Spectral gap of a quantum graph with twelve vertices and 14 wires

The wires are AB, AI, BC, BD, DG, DJ, FG of length 1; FK, HL of length 2; CE, EF, EH, GH of length 3; AC of length 4. The Hamiltonian is −d²/dx², with ψ continuous and outgoing slopes that add up to zero at each vertex, so λ₁ = 0. Bound the gap λ₂. Does deleting a wire raise it or lower it?

Bounds are rounded outwards (lower ones down, upper ones up). Percentages and ratios come from the printed bounds.

Cutting AI, DJ, FK or HL disconnects the graph, so rearrangement compares it only with an interval of the same length 27 (Nicaise): λ₂ ≥ π²/729 ≥ 0.0135.

From above, take ψ linear on each wire, with A = −10, B = −7, C = −7, D = −3, E = 3, F = 3, G = 2, H = 10, I = −11, J = −3, K = 4, L = 12.

wire | ℓ | ∫ψ′² | ∫ψ | ∫ψ²
AB | 1 | 9 | −17/2 | 73
AC | 4 | 9/4 | −34 | 292
AI | 1 | 1 | −21/2 | 331/3
BC | 1 | 0 | −7 | 49
BD | 1 | 16 | −5 | 79/3
CE | 3 | 100/3 | −6 | 37
DG | 1 | 25 | −1/2 | 7/3
DJ | 1 | 0 | −3 | 9
EF | 3 | 0 | 9 | 27
EH | 3 | 49/3 | 39/2 | 139
FG | 1 | 1 | 5/2 | 19/3
FK | 2 | 1/2 | 7 | 74/3
GH | 3 | 64/3 | 18 | 124
HL | 2 | 2 | 22 | 728/3
all | 27 | 511/4 | 7/2 | 3488/3

With its mean removed, λ₂ ≤ (511/4)/(3488/3 − (7/2)²/27) = 13797/125519 ≤ 0.1100.

On all such functions, ∫ψ′² − 0.108∫ψ² has the diagonal (2.034, 2.892, 1.295, 2.892, 0.676, 1.617, 2.153, 0.8787, 0.964, 0.964, 0.428, 0.428) and the off-diagonals −1.018 for ℓ = 1, −0.536 for ℓ = 2, −0.3873 for ℓ = 3 and −0.322 for ℓ = 4. Of its pivots 2.03, 2.38, 0.661, 2.07, 0.407, 1.25, 0.531, −1.01, 0.928, 0.762, 0.183, 0.011, one is negative, so these functions' gap exceeds 0.108. The rest of a general ψ vanishes at the vertices, adds its energy without a cross term, and costs at least π²/16. By Cauchy–Schwarz, 1/λ₂ ≤ 1/0.108 + 16/π², so λ₂ ≥ 0.09190. Dividing the wires into equal elements, the same two arguments give:

length | nodes | lower | upper | width/upper | time
1 | 25 | 0.1017 | 0.1029 | 1.2% | 2 ms
1/2 | 52 | 0.10190 | 0.10217 | 0.26% | 4 ms
1/4 | 106 | 0.101938 | 0.102004 | 0.065% | 10 ms
1/8 | 214 | 0.101946 | 0.101964 | 0.018% | 40 ms

On a wire of length ℓ, a solution of energy k² is fixed by its end values, which allows an exact count. The number of levels below k² is Σ⌊kℓ/π⌋ plus the number of negative Gaussian pivots of the vertex matrix with diagonal Σ cot kℓ and off-diagonals −1/sin kℓ.

Here every kℓ is below π, so only the pivots count.

k | pivots, A to L | count
0.31929 | 6.35, 7.48, 2.02, 6.48, 1.23, 3.86, 1.54, −4.09, 2.74, 2.34, 0.563, 0.00011 | 1
0.3193 | 6.35, 7.48, 2.02, 6.48, 1.23, 3.86, 1.54, −4.10, 2.74, 2.34, 0.563, −8.3×10⁻⁵ | 2

The count alone gives 0.1019461 ≤ λ₂ ≤ 0.1019525, and its lower bound is 7.6 times the first one.

Deleting a wire removes both a connection and some length. The same count is repeated for each wire that lies on a loop.

deleted | trial ψ at its vertices | new λ₂ ≥ | new λ₂ ≤ | change of midpoint
CE | −7, 3 | 0.059145 | 0.059146 | −42%
GH | 2, 10 | 0.071587 | 0.071588 | −30%
EH | 3, 10 | 0.080288 | 0.080289 | −21%
DG | −3, 2 | 0.037780 | 0.037781 | −63%
BD | −7, −3 | 0.040290 | 0.040291 | −60%
AB | −10, −7 | 0.070322 | 0.070323 | −31%
AC | −10, −7 | 0.14144 | 0.14145 | +39%
FG | 3, 2 | 0.066876 | 0.066877 | −34%
BC | −7, −7 | 0.10610 | 0.10611 | +4.1%
EF | 3, 3 | 0.10453 | 0.10454 | +2.5%

Among these, the largest rise is 39%, for AC, and the largest fall is 63%, for DG.